The dipole moment μ_z of selenophene from density matrices under an energy cap

Selenophene, C₄H₄Se, is the planar ring Se–CH–CH–CH–CH, numbered 1 to 5 in that order. The ring atoms lie on a circle in the yz plane, with z pointing from its centre to Se1 and numbers increasing from +z towards +y, and outside bonds are radial. Its bonds, and their symmetric copies, are Se1–C2 = 1.86, C2–C3 = 1.38, C3–C4 = 1.43 and C–H = 1.09 Å. Ĥ is the Coulomb Hamiltonian of 6 π electrons (56 more are frozen) in 5 orbitals: π₁² π₂² π₃² of Hartree–Fock (RHF) in cc-pVDZ, and the 2 virtual π combinations closest to the STO-3G space. Its rounded integrals define a finite-basis problem, not the continuum one. Energies are in mEh, with totals counted from E(RHF) = −2553.578 Eh. The Fock levels are π₁ −499 (24% on Se1), π₂ −327 (36% each on C2 and C5), π₃ −324 (64% on Se1), π₄ 205 (32% each on C2 and C5) and π₅ 359 (36% each on C3 and C4). Percentages are uncertified weights of orbitals on atoms and, below, of vectors in excitations i → a of the RHF determinant (only the largest are listed).

ψ is the lowest of 28 ¹A₁ states (in C₂v), and A is the dipole moment μ_z, Σqz over all charges q, about the centre of nuclear charge (in D). Operators are projected on these states. Enclose ⟨A⟩ in ψ by semidefinite programs over the 106 elements of the one- and two-electron density matrices, given the electron number N, the spin S and an upper bound U on the energy. Bounds are rounded outwards. Widths are taken from the printed bounds; other table entries, intermediate steps and diagnostics use unrounded values.

The one-electron matrix of A has the rounded eigenvalues −4.19, 1.88, 1.91, 7.74, 7.77, and the frozen electrons add −13.54. Filling the unrounded ones from either end with 3 pairs gives A₋ = −14.4 ≤ A ≤ A₊ = 21.3. Shell by shell, RHF gives −13.543 (frozen electrons) + 2×2.860 (π₁) + 2×3.458 (π₂) + 2×0.030 (π₃) ≈ −0.85. Every state has ⟨O†O⟩ ≥ 0 for O ~ aa (D), a†a† (Q) and a†a (G), and ⟨O†O + OO†⟩ ≥ 0 for aaa (T1) and a†aa (T2). For O ~ a†a that keep its spin and spatial symmetry, the eigenstate ψ also obeys 4 Brillouin equations ⟨[Ĥ, O]⟩ = 0 (B) and, being the lowest, stability, ⟨[O†, [Ĥ, O]]⟩ ≥ 0 (St). So ⟨A⟩ lies between the extremes of A over all density matrices that pass these tests and have ⟨Ĥ⟩ ≤ U; no gap is needed. With U = −47.47, from full CI, verified dual solutions give these intervals, whose widths are in units of 0.163, the distance from RHF's −0.847 to the uncertified true −1.010:
conditions | largest block | seconds | energy ≥ | ⟨A⟩ | width
D and occupations ≤ 2 | 9 | 0.078 | −929 | [−14.0, 19.3] | 200
DQ | 9 | 0.089 | −86 | [−3.7, 2.7] | 39
DQG | 13 | 0.16 | −50.0 | [−1.8, −0.1] | 10
DQG + B | 13 | 0.14 | −50.0 | [−1.22, −0.68] | 3.3
DQG + T1 + T2 | 63 | 0.86 | −47.480 | [−1.07, −0.96] | 0.67
DQG + T1 + T2 + B | 63 | 0.88 | −47.480 | [−1.027, −0.994] | 0.20

B removes 68% of the DQG width. It cannot raise the energy bound, since the relaxed set is closed under orbital rotations. T1 and T2 take the distance from that bound to U from 2.53 to 0.01, for which a square-root law predicts a width of 1.7×√(0.01/2.53) ≈ 0.11; it is 0.11. Keeping occupations between 0 and 2, DQG + B gives [−1.30, −0.58] without D, [−1.3, 0.0] without Q and [−1.7, 1.0] without G.

On states of this N and S, with the squares O†O sorted by O's spin, the DQG certificates read, with rounded multipliers, A + 1.8 ⪰ 0.158(U − Ĥ) + squares, whose mean in ψ includes 42% from singlet G, 20% from triplet G and 16% from singlet D; and −0.1 − A ⪰ 0.170(U − Ĥ) + squares, whose mean in ψ includes 38% from singlet G, 30% from singlet Q and 14% from triplet G. DQG's extreme one-electron density matrices (uncertified) differ most in:
element | of A | at the minimum | in ψ | at the maximum
π₃–π₄ | 3.41 | −0.110 | −0.025 | 0.070
π₂–π₅ | 2.6 | −0.023 | 0.010 | 0.038
π₄ | 2.59 | 0.095 | 0.083 | 0.084
π₂ | 3.46 | 1.914 | 1.919 | 1.922
The minimum has |⟨[Ĥ, O]⟩| = 77 for the rotation of π₃ into π₄, and a violated doublet T2 condition, led by a†(π₂) a(π₁) a(π₄). The maximum has |⟨[Ĥ, O]⟩| = 78 for the rotation of π₃ into π₄, and a violated doublet T2 condition, led by a†(π₂) a(π₃) a(π₄).

Looser caps give these intervals, beside the extremes over genuine states under the same cap:
cap U | all ¹A₁ states (uncertified) | DQG | DQG + B | DQG + B + St
none | – | [−14.4, 21.3] | [−9.8, 20.1] | [−5.7, 13.4]
0 (RHF) | [−4.3, 2.8] | [−4.4, 3.0] | [−2.1, 1.0] | [−2.1, 1.0]
−46.0 (CISD) | [−1.6, −0.4] | [−2.0, 0.1] | [−1.28, −0.59] | [−1.28, −0.59]
−47.47 (full CI) | [−1.054, −0.967] | [−1.8, −0.1] | [−1.22, −0.68] | [−1.22, −0.68]

Under the RHF and CISD caps, DQG + B gives a narrower interval than perfect knowledge of which density matrices belong to states would. With no cap, B and St leave 54% of DQG's interval, and B alone 84%. The RHF value, −0.8469, is first excluded by DQG + T1 + T2, and DQG + T1 + T2 + B proves that correlation in this space lowers ⟨A⟩ by 0.147 to 0.181 D. ⟨A⟩ is negative, as DQG is the first to prove.